Order of two Bloch levels at k = (1/2, 1/2) in a centred rectangular lattice with plane group c2mm

A particle in the infinite continuum has H = −∇² + V, with

V = 1.5 C₁ − 1.5 C₂ + 0.8 C₃
C₁ = cos x cos y
C₂ = cos 2x
C₃ = cos 2y

The coordinates are the phases bᵢ·r of the conventional cell's reciprocal basis, so ∇² = ∂x² + 2∂y², with energies in units of ħ²b₁²/2m. Reciprocal vectors G = (h, j) have integer entries with h + j even, and |G|² = h² + 2j².

At Bloch vector k = (1/2, 1/2), sector A is even under (x, y) → (−x, −y). Sector B is odd under (−x, −y). Bound their lowest levels, E_A and E_B, and Δ = E_B − E_A.

Bounds are rounded outwards (lower ones down, upper ones up). Percentages, and bounds on Δ for this V, come from the printed numbers.

Term by term V ≥ −(1.5×1 + 1.5×1 + 0.8×1) = −3.8, and subdividing the cell proves V ≥ v = −2.66.

Sector A has symmetrized waves of kinetic energy 0.75, 2.75, 4.75, …, of which nine are needed.

function | kinetic energy t | mean square
f₁ = cos(x/2 + y/2) | 0.75 | 1/2
f₂ = cos(3x/2 − y/2) | 2.75 | 1/2
f₃ = cos(x/2 − 3y/2) | 4.75 | 1/2
f₄ = cos(5x/2 + y/2) | 6.75 | 1/2
f₅ = cos(3x/2 + 3y/2) | 6.75 | 1/2
f₆ = cos(5x/2 − 3y/2) | 10.75 | 1/2
f₇ = cos(x/2 + 5y/2) | 12.75 | 1/2
f₈ = cos(3x/2 − 5y/2) | 14.75 | 1/2
f₉ = cos(x/2 − 7y/2) | 24.75 | 1/2

C₁f₁ = (1/4) f₁ + (1/4) f₂ + (1/4) f₃ + (1/4) f₅
C₂f₁ = (1/2) f₂ + (1/2) f₄
C₃f₁ = (1/2) f₃ + (1/2) f₇
Vf₁ = 0.375 f₁ − 0.375 f₂ + 0.775 f₃ − 0.75 f₄ + 0.375 f₅ + 0.4 f₇
C₁f₃ = (1/4) f₁ + (1/4) f₂ + (1/4) f₇ + (1/4) f₈
C₂f₃ = (1/2) f₅ + (1/2) f₆
C₃f₃ = (1/2) f₁ + (1/2) f₉
Vf₃ = 0.775 f₁ + 0.375 f₂ − 0.75 f₅ − 0.75 f₆ + 0.375 f₇ + 0.375 f₈ + 0.4 f₉

So f₁ has energy θ = 0.75 + 0.375 = 1.125, and squared couplings (after normalization) w₂ = 0.375² = 0.140625, w₃ = 0.775² = 0.600625, w₄ = 0.75² = 0.5625, w₅ = 0.375² = 0.140625 and w₇ = 0.4² = 0.16. Orthogonal to f₁ and f₃, H ≥ t + v ≥ 2.75 − 2.66 = 0.09. So E = −0.15 is a lower bound if the Schur complement of H − E on f₁ and f₃ is nonnegative. Each other function lowers that by at most the product of its couplings over t + v − E, which leaves 1/2 × [[a, b], [b, c]], with
a = 1.275 − 0.140625/0.24 − 0.703125/4.24 − 0.16/10.24 ≥ 0.507
c = 4.9 − 0.140625/0.24 − 0.5625/4.24 − 0.5625/8.24 − 0.140625/10.24 − 0.140625/12.24 − 0.16/22.24 ≥ 4.08
|b| = |0.775 + 0.140625/0.24 + 0.28125/4.24 − 0.15/10.24| ≤ 1.413
As a > 0 and ac ≥ b², E_A ≥ −0.15. From above, f₁ + u f₃ has energy (1.125 + 1.55 u + 4.75 u²)/(1 + u²), and u = −0.2 gives E_A ≤ 0.97.

Sector B starts at t = 0.75, 2.75, 4.75, …, of which nine are needed.

function | t | mean square
g₁ = sin(x/2 + y/2) | 0.75 | 1/2
g₂ = sin(3x/2 − y/2) | 2.75 | 1/2
g₃ = sin(x/2 − 3y/2) | 4.75 | 1/2
g₄ = sin(5x/2 + y/2) | 6.75 | 1/2
g₅ = sin(3x/2 + 3y/2) | 6.75 | 1/2
g₆ = sin(5x/2 − 3y/2) | 10.75 | 1/2
g₇ = sin(7x/2 − y/2) | 12.75 | 1/2
g₈ = sin(x/2 + 5y/2) | 12.75 | 1/2
g₉ = sin(3x/2 − 5y/2) | 14.75 | 1/2

C₁g₁ = −(1/4) g₁ + (1/4) g₂ − (1/4) g₃ + (1/4) g₅
C₂g₁ = −(1/2) g₂ + (1/2) g₄
C₃g₁ = (1/2) g₃ + (1/2) g₈
Vg₁ = −0.375 g₁ + 1.125 g₂ + 0.025 g₃ − 0.75 g₄ + 0.375 g₅ + 0.4 g₈
C₁g₂ = (1/4) g₁ + (1/4) g₃ + (1/4) g₄ + (1/4) g₆
C₂g₂ = −(1/2) g₁ + (1/2) g₇
C₃g₂ = (1/2) g₅ + (1/2) g₉
Vg₂ = 1.125 g₁ + 0.375 g₃ + 0.375 g₄ + 0.4 g₅ + 0.375 g₆ − 0.75 g₇ + 0.4 g₉

Here θ = 0.75 − 0.375 = 0.375, and w₂ = 1.125² = 1.265625, w₃ = 0.025² = 0.000625, w₄ = 0.75² = 0.5625, w₅ = 0.375² = 0.140625 and w₈ = 0.4² = 0.16. Keeping g₁ and g₂, with E = −0.28 below 4.75 − 2.66:
a = 0.655 − 0.000625/2.37 − 0.703125/4.37 − 0.16/10.37 ≥ 0.478
c = 3.03 − 0.140625/2.37 − 0.300625/4.37 − 0.140625/8.37 − 0.5625/10.37 − 0.16/12.37 ≥ 2.817
|b| = |1.125 − 0.009375/2.37 + 0.13125/4.37| ≤ 1.152
As a > 0 and ac ≥ b², E_B ≥ −0.28. From above, g₁ + u g₂ has energy (0.375 + 2.25 u + 2.75 u²)/(1 + u²), and u = −0.4 gives E_B ≤ −0.07.

So far −1.25 ≤ Δ ≤ 0.08, which leaves the order open. Now let P project on a sector's n functions of least kinetic energy, listed above or not. Ritz's upper bound ignores the rest. Schur's lower bound keeps the couplings to them, but lowers V to −2.66 among them. Aronszajn's lowers W = V + 2.66 ≥ 0 to WP(PWP)⁻¹PW, and also bounds the second level, which Temple's inequality needs.

sector | n | Ritz (upper) | Schur | Aronszajn | Temple | (upper − best lower)/splitting | time
A | 1 | 1.13 | −0.10 | −0.02 | no bound | 125% | 3 ms
A | 3 | 0.87 | 0.61 | 0.64 | 0.27 | 25% | 3 ms
A | 8 | 0.7105 | 0.7083 | 0.7083 | 0.6919 | 0.24% | 2 ms
A | 18 | 0.7085843 | 0.7085802 | 0.7085803 | 0.7085120 | 0.00044% | 3 ms
B | 1 | 0.38 | −0.98 | −0.66 | −1.74 | 113% | 2 ms
B | 3 | −0.07 | −0.28 | −0.25 | −0.42 | 20% | 2 ms
B | 8 | −0.2052 | −0.2084 | −0.2082 | −0.2186 | 0.33% | 2 ms
B | 18 | −0.2078263 | −0.2078310 | −0.2078310 | −0.2078802 | 0.00051% | 3 ms

Hence −0.9164153 ≤ Δ ≤ −0.9164066, and B is lower. Among all the levels at this k (uncertified), E_A is band 2 and E_B is band 1.

First-order perturbation theory gives Δ = −0.75. Second order gives 1.125 − 0.140625/2 − 0.600625/4 − 0.703125/6 − 0.16/12 ≈ 0.774 for A, which is provably too high, by about 7.1% of |Δ|. For B it gives 0.375 − 1.265625/2 − 0.000625/4 − 0.703125/6 − 0.16/12 ≈ −0.388, which is provably too low, by about 20% of |Δ|.

With λV in place of V, the two unrounded second-order sums predict Δ ≈ −0.75 λ − 0.4125 λ².

λ | predicted | certified Δ
−1 | 0.338 | [0.344, 0.345]
0.25 | −0.213 | [−0.210, −0.209]
0.5 | −0.478 | [−0.449, −0.448]
1 | −1.16 | [−0.917, −0.916]
2 | −3.15 | [−1.54, −1.53]
4 | −9.60 | [−1.97, −1.96]